Bounds on the magnetization curve of the mixed-spin (1, 1/2) Heisenberg antiferromagnet on a bond-depleted hyperoctagon lattice, J = (1, 1, 1, 1)

Spins 1 (A and D sites) and 1/2 (B and C sites) sit on an infinite hyperoctagon lattice with 1/12 of its bonds removed. Its 3D cell has eight sites (A1, A2, B1, B2, C1, C2, D1, D2), and B2(−1,−1,0) is B2 shifted by (−1,−1,0) cells. Each cell's eleven bonds form four symmetry classes:
class 1, J₁ = 1: A1–B1, A1–B2, A2–B1, A2–B2(−1,−1,0) (making chains)
class 2, J₂ = 1: C1–D1, C1–D2, C2–D1, C2–D2(1,1,0) (making chains)
class 3, J₃ = 1: A1–C2(0,0,−1), A2–C1 (making dimers)
class 4, J₄ = 1: B1–B2(0,−1,0) (making dimers)
H = Σ J Sᵢ·Sⱼ − h Σ Sᶻᵢ counts each bond once, with ħ = 1. Bound the ground-state energy per site e at every h ≥ 0, and the field h* at which all spins become polarized.

Decimal bounds and ranges are rounded outwards (lower ends down, upper ends up). Gaps and the trial energy's size come from the rounded bounds.

Let c₁, c₂, c₃, c₄ be the mean of ⟨S·S⟩ over each class, and m that of ⟨Sᶻ⟩, which by site letter is m = (1/4)m(A) + (1/4)m(B) + (1/4)m(C) + (1/4)m(D). Then e = (1/2)c₁ + (1/2)c₂ + (1/4)c₃ + (1/8)c₄ − hm. A piece with total spin T has Tᶻ ≤ T, so any rising line under its levels, plotted against T, is an operator inequality in Tᶻ. Averaged over the piece's symmetry copies, it holds for these means in any state. S₁, S₂, … are a piece's spins as listed, and a sum of spins shares its letter with its quantum number.

The bond B1–A1 has levels −1, 1/2 at T = 1/2, 3/2, so c₁ ≥ max[−1, (3/2)m(A) + (3/2)m(B) − 7/4].
The bond C1–D1 likewise gives c₂ ≥ max[−1, (3/2)m(C) + (3/2)m(D) − 7/4].
The bond C2(0,0,−1)–A1 likewise gives c₃ ≥ max[−1, (3/2)m(A) + (3/2)m(C) − 7/4].
The bond B1–B2(0,−1,0) has levels −3/4, 1/4 at T = 0, 1, so c₄ ≥ max[−3/4, 2m(B) − 3/4].
(a) On the three-arm star {C1, A2, D1, D2}, K = S₂+S₃+S₄ and T = S₁+K give S₁·K = (1/2)T(T+1) − (1/2)K(K+1) − 3/8. Its lowest level for each T is −1, −3/2, −2, 3/2 at T = 1/2, 3/2, 5/2, 7/2, and Tᶻ averages to m(A) + m(C) + 2m(D). So
  2c₂ + c₃ ≥ max[−2, (7/2)m(A) + (7/2)m(C) + 7m(D) − 43/4].
(b) On the three-arm star {B1, B2(0,−1,0), A1, A2}, K = S₂+S₃+S₄ and T = S₁+K give S₁·K = (1/2)T(T+1) − (1/2)K(K+1) − 3/8. Its lowest level for each T is −3/4, −5/4, −7/4, 5/4 at T = 0, 1, 2, 3, and Tᶻ averages to 2m(A) + 2m(B). So
  2c₁ + c₄ ≥ max[−7/4, 6m(A) + 6m(B) − 31/4].
(c) On the two-arm star {A1, B1, C2(0,0,−1)}, K = S₂+S₃ and T = S₁+K give S₁·K = (1/2)T(T+1) − (1/2)K(K+1) − 1. Its lowest level for each T is −2, −1, 1 at T = 0, 1, 2, and Tᶻ averages to m(A) + m(B) + m(C). So
  c₁ + c₃ ≥ max[−2, m(A) + m(B) + m(C) − 2, 2m(A) + 2m(B) + 2m(C) − 3].
(d) On the two-arm star {C1, D1, D2}, K = S₂+S₃ and T = S₁+K give S₁·K = (1/2)T(T+1) − (1/2)K(K+1) − 3/8. Its lowest level for each T is −1, −3/2, 1 at T = 1/2, 3/2, 5/2, and Tᶻ averages to m(C) + 2m(D). So
  2c₂ ≥ max[−3/2, (5/2)m(C) + 5m(D) − 21/4].

Minimizing e under these, with c₁ ≤ 1/2, c₂ ≤ 1/2, c₃ ≤ 1/2, c₄ ≤ 1/4, |m(A)| ≤ 1, |m(B)| ≤ 1/2, |m(C)| ≤ 1/2 and |m(D)| ≤ 1, gives a broken line:
h | optimal c₁, c₂, c₃, c₄ | optimal m(A), m(B), m(C), m(D) | e ≥
0 to 57/43 | −1, −13/19, −12/19, 1/4 | 0, 1/2, −5/38, 16/19 | −31/32 − (23/76)h
57/43 to 166/43 | −59/109, −68/109, −82/109, −291/436 | 250/327, 9/218, −65/654, 278/327 | −2979/3488 − (509/1308)h
166/43 to 170/41 | −1/7, −4/7, −6/7, 5/84 | 2/3, 17/42, −1/14, 6/7 | −379/672 − (13/28)h
170/41 to 30/7 | 1/16, −19/32, −13/16, 1/4 | 17/24, 1/2, −1/12, 41/48 | −7/16 − (95/192)h
above 30/7 | 1/2, 1/2, 1/2, 1/4 | 1, 1/2, 1/2, 1 | 21/32 − (3/4)h
As e is concave in h, and its slope is at least −3/4, only the corners need proof, each by a positive combination of the inequalities:
  h = 0: e = (1/4)c₁ + (1/4)(2c₂ + c₃) + (1/8)(2c₁ + c₄) ≥ −1/4 − 1/2 − 7/32 = −31/32
  h = 57/43: e = (7/86)(2c₁ − 3m(A) − 3m(B)) + (9/172)(2c₂ − 3m(C) − 3m(D)) + (7/43)(2c₂ + c₃) + (1/8)(2c₁ + c₄) + (15/172)(c₁ + c₃ − m(A) − m(B) − m(C)) + (3/172)(4c₂ − 5m(C) − 10m(D)) ≥ −49/172 − 63/344 − 14/43 − 7/32 − 15/86 − 63/344 = −1885/1376
  h = 166/43: e = (37/172)(2c₁ − 3m(A) − 3m(B)) + (14/129)(2c₂ − 3m(C) − 3m(D)) + (1/12)(2c₃ − 3m(A) − 3m(C)) + (1/8)(c₄ − 2m(B)) + (7/516)(2c₂ + c₃) + (3/43)(c₁ + c₃ − m(A) − m(B) − m(C)) + (11/172)(4c₂ − 5m(C) − 10m(D)) ≥ −259/344 − 49/129 − 7/24 − 3/32 − 7/258 − 6/43 − 231/344 = −9727/4128
  h = 170/41: e = (35/164)(2c₁ − 3m(A) − 3m(B)) + (10/123)(2c₂ − 3m(C) − 3m(D)) + (1/12)(2c₃ − 3m(A) − 3m(C)) + (1/8)(c₄ − 2m(B)) + (5/492)(2c₂ + c₃) + (3/41)(c₁ + c₃ − 2m(A) − 2m(B) − 2m(C)) + (13/164)(4c₂ − 5m(C) − 10m(D)) ≥ −245/328 − 35/123 − 7/24 − 3/32 − 5/246 − 9/41 − 273/328 = −9797/3936
  h = 30/7: e = (5/112)(−m(B)) + (25/112)(2c₁ − 3m(A) − 3m(B)) + (5/56)(2c₂ − 3m(C) − 3m(D)) + (11/112)(2c₃ − 3m(A) − 3m(C)) + (1/8)(c₄ − 2m(B)) + (3/56)(c₁ + c₃ − 2m(A) − 2m(B) − 2m(C)) + (9/112)(4c₂ − 5m(C) − 10m(D)) ≥ −5/224 − 25/32 − 5/16 − 11/32 − 3/32 − 9/56 − 27/32 = −573/224

Trial states give upper bounds. In the cone state the spins have azimuth 0° at A1, 0° at A2, 180° at B1, 180° at B2, 180° at C1, 180° at C2, 0° at D1, 0° at D2, advancing by 180°, 180° and 0° per cell along the axes, and one polar angle θ. So e ≤ −(21/32) sin²θ + (21/32) cos²θ − (3/4)h cos θ, which is least at cos θ = (2/7)h, up to 1.
State 1 has B1, B2, C1 and C2 down and the rest up: c₁ = −1/2, c₂ = −1/2, c₃ = −1/2, c₄ = 1/4 and m = 1/4, so e ≤ −19/32 − (1/4)h.
State 2 has B1, C1 and C2 down and the rest up: c₁ = 0, c₂ = −1/2, c₃ = −1/2, c₄ = −1/4 and m = 3/8, so e ≤ −13/32 − (3/8)h.
State 3 has C1 and C2 down and the rest up: c₁ = 1/2, c₂ = −1/2, c₃ = −1/2, c₄ = 1/4 and m = 1/2, so e ≤ −3/32 − (1/2)h.
State 4 has all spins up: c₁ = 1/2, c₂ = 1/2, c₃ = 1/2, c₄ = 1/4 and m = 3/4, so e ≤ 21/32 − (3/4)h.

The pieces are added one at a time below. Gaps are relative to 0.656, the size of the trial energy at h = 0. The last column is what the inequalities allow once e is at most the trial energy, before that is rounded.
h | e ≥ from bonds | with (a) | with (b) | with (c) | with (d) | e ≤ | gap | m over its saturated value
0 | −1.344 | −1.094 | −0.969 | −0.969 | −0.969 | −0.656 (cone) | 48% | ≤ 0.59
1 | −1.594 | −1.428 | −1.303 | −1.282 | −1.272 | −0.843 (state 1) | 65% | ≤ 0.70
2 | −1.844 | −1.761 | −1.669 | −1.648 | −1.633 | −1.156 (state 2) | 73% | 0.12 to 0.82
3 | −2.094 | −2.094 | −2.069 | −2.043 | −2.022 | −1.620 (cone) | 61% | 0.28 to 0.98
4 | −2.469 | −2.469 | −2.469 | −2.469 | −2.422 | −2.343 (state 4) | 12% | 0.48 to 1.00

Above h = 30/7 the lower bound equals the polarized state's energy, so h* ≤ 30/7. The cone is lower than that state up to h = 7/2. Small tilts εu, with u = −3, −3, 5, 5, 6, 6, −2, −2 on A1, A2, B1, B2, C1, C2, D1, D2 and reversed with each step along the first or second axis, do better. As Σ(uᵢ − uⱼ)² is 256, 256, 162 and 100 by class, they change a cell's energy by ε²/2 times hΣSᵢuᵢ² − ΣJSᵢSⱼ(uᵢ − uⱼ)² = 87h − 362, which is negative for h < 362/87. So 4.160 ≤ h* ≤ 4.286.